At which order in the interaction does each density-matrix bound fail? The methaniminium ion (H₂CNH₂⁺), (10e, 10o)

The model geometry is planar C2v, with these bond lengths in Å: C–N 1.28; C–H1, C–H2 1.09; N–H3, N–H4 1.02. Angles: H1–C–N 120°, H3–N–C 122°. H is the Coulomb Hamiltonian of 10 electrons in the 10 active orbitals of a ¹A₁ CASSCF/def2-SVP solution, with 3 inner orbitals (3 a₁) kept full. The orbitals listed are the canonical Hartree–Fock orbitals of this H. This finite model is defined by its integrals in double precision, and its lower bounds say nothing about the continuum.

Orbitals (C2v labels; main atomic weights):
1 (a₁): σ(N–H); N 2p 31%, H3/H4 1s 30%, N 2s 29%
2 (a₁): σ(C–H); H1/H2 1s 38%, C 2s 31%, C 2p 22%
3 (b₂): σ(N–H); N 2p 51%, H3/H4 1s 22%
4 (b₂): σ(C–H); C 2p 41%, H1/H2 1s 32%
5 (b₁): π(C–N); N 2p 70%, C 2p 30%
6 (b₁): π*(C–N); C 2p 65%, N 2p 29%
7 (a₁): σ*(C–H); H1/H2 1s 49%, C 2s 28%
8 (a₁): σ*(N–H); H3/H4 1s 54%, N 2s 16%
9 (b₂): σ*(C–H); H1/H2 1s 41%, H3/H4 1s 23%, non-valence 10%
10 (b₂): σ*(C–H, N–H); H3/H4 1s 37%, N 2p 25%, C 2p 17%

The determinant Φ with occupations |2222200000⟩ lies at −94.3142 hartree. E is H's lowest singlet eigenvalue, in millihartree (mEh) from there, and −E will be called the correlation energy. Now let F be Φ's Fock operator and H(λ) = F + λ(H − F), with integrals again in double precision. E(λ) is its lowest singlet eigenvalue minus ⟨Φ|H(λ)|Φ⟩. How do the lower bounds on E(λ)/λ² depend on λ?

Energy bounds are rounded outwards (lower ones down, upper ones up). The gaps and percentages that follow come from the printed numbers.

⟨H⟩ is linear in the one- and two-electron density matrices (the moments), so its minimum under conditions that every state obeys is a lower bound, here certified in interval arithmetic. The minimizing moments are called the optimum. With annihilators a, occupations n = a†a and their total N, ⟨B†B⟩ ≥ 0 for any linear combination B of monomials aa (D), a†a† (Q) or a†a (G). For aaa (T1) or a†aa (T2), the three-electron terms cancel in ⟨B†B + BB†⟩ ≥ 0. The moments are spin-invariant, and obey the sum rules ⟨X(N − 10)⟩ = ⟨XS_z⟩ = 0 for X = 1 or a†a.

The orbital energies are −1217, −1057, −1030, −838, −782, 16, 416, 457, 460, 581 mEh. As λ → 0, E/λ² tends to the MP2 energy. In it, moving electrons i,j → a,b gives −c(x² + y² − xy)/Δ, with the repulsion integrals x = (i,a|j,b) and y = (i,b|j,a), the rise Δ in orbital energies, and c = 1, 2 or 4 orderings of the indices. The largest terms are:
5,5 → 6,6: (5,6|5,6) = 161, so −161²/1596 = −16.2
3,5 → 6,10: (3,6|5,10) = 10 and (3,10|5,6) = 72, so −4×(10² + 72² − 10×72)/2409 = −7.6
1,5 → 6,8: (1,6|5,8) = −21 and (1,8|5,6) = −70, so −4×(21² + 70² − 21×70)/2472 = −6.3
1,3 → 8,10: (1,8|3,10) = −75 and (1,10|3,8) = −31, so −4×(75² + 31² − 75×31)/3285 = −5.2
1,1 → 8,8: (1,8|1,8) = 123, so −123²/3348 = −4.5
2,4 → 7,9: (2,7|4,9) = −61 and (2,9|4,7) = −39, so −4×(61² + 39² − 61×39)/2771 = −4.1
3,4 → 9,10: (3,9|4,10) = −61 and (3,10|4,9) = −43, so −4×(61² + 43² − 61×43)/2909 = −4.1
From unrounded integrals, all terms add up to −91.66 (uncertified).

Bounds on E/λ², from above by the numerically exact full-CI state Ψ, with each gap as a share of that correlation energy. Pauli caps each spin orbital at one electron, and – was not solved.
λ | weight of Φ | upper | D+Pauli | DQ | DG | DQG | DQG+T1 | DQG+T1+T2
1/32 | 0.99996 | −92.263 | −131695 (142639%) | −566 (513%) | −103.86 (13%) | −100.01 (8.4%) | −93.997 (1.9%) | –
1/16 | 0.99985 | −92.880 | −67062 (72103%) | −559 (502%) | −104.62 (13%) | −100.73 (8.5%) | −94.606 (1.9%) | –
1/8 | 0.9994 | −94.1516 | −34783 (36844%) | −547 (481%) | −106.19 (13%) | −102.24 (8.6%) | −95.870 (1.8%) | −94.1533 (0.0018%)
1/4 | 0.9974 | −96.8520 | −18651 (19157%) | −526 (443%) | −109.57 (13%) | −105.48 (8.9%) | −98.589 (1.8%) | −96.8601 (0.0084%)
1/2 | 0.9881 | −103.0127 | −10449 (10043%) | −505 (390%) | −117.43 (14%) | −113.01 (9.7%) | −105.02 (1.9%) | −103.0584 (0.044%)
1 | 0.934 | −120.004 | −6061 (4951%) | −1962 (1535%) | −139.46 (16%) | −134.30 (12%) | −123.74 (3.1%) | −120.342 (0.28%)
2 | 0.277 | −216.01 | −3711 (1618%) | −2694 (1147%) | −249.9 (16%) | −239.9 (11%) | −226.14 (4.7%) | −218.31 (1.1%)
−1/2 | 0.9924 | −83.2567 | −17280 (20655%) | −767 (821%) | −93.36 (12%) | −90.16 (8.3%) | −85.47 (2.7%) | −83.2880 (0.038%)
−1 | 0.974 | −76.631 | −9733 (12601%) | −3925 (5022%) | −86.93 (13%) | −84.64 (10%) | −79.83 (4.2%) | −76.889 (0.34%)
seconds at λ = 1 | – | – | 0.2 | 0.3 | 0.4 | 0.4 | 1.1 | 10

If a gap in E goes as λᵖ, then doubling λ multiplies the gap in E/λ² by 2ᵖ⁻².
conditions | λ | p
D+Pauli | 1/32 to 1/16 | 2 + log₂(66969.12/131602.737) = 1.0
DQ | 1/32 to 1/16 | 2 + log₂(466.12/473.737) = 2.0
DG | 1/32 to 1/16 | 2 + log₂(11.74/11.597) = 2.0
DQG | 1/32 to 1/16 | 2 + log₂(7.85/7.747) = 2.0
DQG+T1 | 1/32 to 1/16 | 2 + log₂(1.726/1.734) = 2.0
DQG+T1+T2 | 1/8 to 1/4 | 2 + log₂(0.0081/0.0017) = 4.3
To judge by these couplings: D+Pauli fails already at first order; DQ, DG, DQG and DQG+T1 get the second-order (MP2) term wrong; DQG+T1+T2 has an error that falls much faster than λ².

An eigenvalue is the least value of a condition's mean square over B with coefficients of norm 1. These are uncertified, like the moments below (– if above −10⁻⁵).
λ | 1/8 | 1/4 | 1/2 | 1 | 2 | −1/2 | −1
G at the DQ optimum | −0.023 | −0.083 | −0.30 | −4.0 | −4.0 | −0.53 | −4.0
T1 at the DQG optimum | −0.00007 | −0.00030 | −0.0014 | −0.0073 | −0.083 | −0.00074 | −0.0031
T2 at the DQG optimum | −0.00011 | −0.00050 | −0.0023 | −0.012 | −0.10 | −0.0013 | −0.0047

At λ = 1/4, the DQ optimum violates G, for example on orbitals 7, 9 [σ*(C–H)]. For B = a†₉↑a₇↑, B†B = n₇↑(1−n₉↑) = n₇↑ − n₇↑n₉↑ has the rounded mean 0.000 in Ψ, but −0.003 in that optimum.

At λ = 1/4, the DQG optimum violates T1, for example on orbitals 2 [σ(C–H)], 5 [π(C–N)] and 6 [π*(C–N)]. Take B₁ = a₆↑a₂↓a₂↑ and B₂ = a₆↑a₅↓a₅↑ (braces are anticommutators).
rounded mean of | Ψ | DQG
{B₁†, B₁} = n₂↑n₂↓n₆↑ + (1−n₂↑)(1−n₂↓)(1−n₆↑) = 1 − n₂↑ − n₂↓ − n₆↑ + n₂↑n₂↓ + n₂↑n₆↑ + n₂↓n₆↑ | 0.00113 | 0.00084
{B₂†, B₂} = n₅↑n₅↓n₆↑ + (1−n₅↑)(1−n₅↓)(1−n₆↑) | 0.00005 | −0.00004
{B₁†, B₂} = [n₆↑ + (1−n₆↑)]a†₂↑a†₂↓a₅↓a₅↑ = a†₂↑a†₂↓a₅↓a₅↑ | 0.00013 | 0.00029
The last column's −0.00004 for B₂ is already impossible, and the cross term makes it worse. For B = B₁ − 2B₂, ⟨B†B + BB†⟩ = 0.00084 − 4×0.00004 − 4×0.00029 = −0.00048, against 0.00081 in Ψ.

At λ = 1/4, the DQG optimum violates T2, for example on orbitals 2 [σ(C–H)], 5 [π(C–N)] and 7 [σ*(C–H)]. Take B₁ = a†₂↓a₇↑a₅↑ and B₂ = a†₅↓a₇↑a₂↑.
rounded mean of | Ψ | DQG
{B₁†, B₁} = (1−n₂↓)n₅↑n₇↑ + n₂↓(1−n₅↑)(1−n₇↑) = n₂↓ − n₂↓n₅↑ − n₂↓n₇↑ + n₅↑n₇↑ | 0.00112 | 0.00099
{B₂†, B₂} = n₂↑(1−n₅↓)n₇↑ + (1−n₂↑)n₅↓(1−n₇↑) | 0.00013 | 0.00000
{B₁†, B₂} = −[n₇↑ + (1−n₇↑)]a†₅↑a†₅↓a₂↓a₂↑ = −a†₅↑a†₅↓a₂↓a₂↑ | −0.00013 | −0.00029
In the last column B₂ has a mean square of about zero, which by Cauchy–Schwarz leaves no room for such a cross term. For B = B₁ + 3B₂, ⟨B†B + BB†⟩ = 0.00099 + 9×0.00000 − 6×0.00029 = −0.00075, against 0.00151 in Ψ.

At λ = 2, the DQ optimum violates G, for example on orbitals 9 [σ*(C–H)] and 10 [σ*(C–H, N–H)]. For B = a†₉↑a₁₀↑, B†B = (1−n₉↑)n₁₀↑ = n₁₀↑ − n₉↑n₁₀↑ has the mean 0.106 in Ψ, but −1.047 in that optimum.

At λ = −1, the DG optimum violates Q, for example on orbitals 5 [π(C–N)] and 6 [π*(C–N)]. Take B₁ = a†₆↑a†₆↓ and B₂ = a†₅↑a†₅↓.
rounded mean of | Ψ | DG
B₁†B₁ = (1−n₆↑)(1−n₆↓) = 1 − n₆↑ − n₆↓ + n₆↑n₆↓ | 0.9860 | 0.9838
B₂†B₂ = (1−n₅↑)(1−n₅↓) = 1 − n₅↑ − n₅↓ + n₅↑n₅↓ | 0.0062 | 0.0055
B₁†B₂ = a₆↓a₆↑a†₅↑a†₅↓ = a†₅↑a†₅↓a₆↓a₆↑ | 0.0775 | 0.0823
In the last column the cross term's size exceeds the Cauchy–Schwarz limit √(0.9838×0.0055) = 0.0736. For B = B₁ − 10B₂, ⟨B†B⟩ = 0.9838 + 100×0.0055 − 20×0.0823 = −0.1122, against 0.0560 in Ψ.

The DQ gap is 95 times the DG gap with repulsion (λ = 1), and 374 times it with attraction (λ = −1).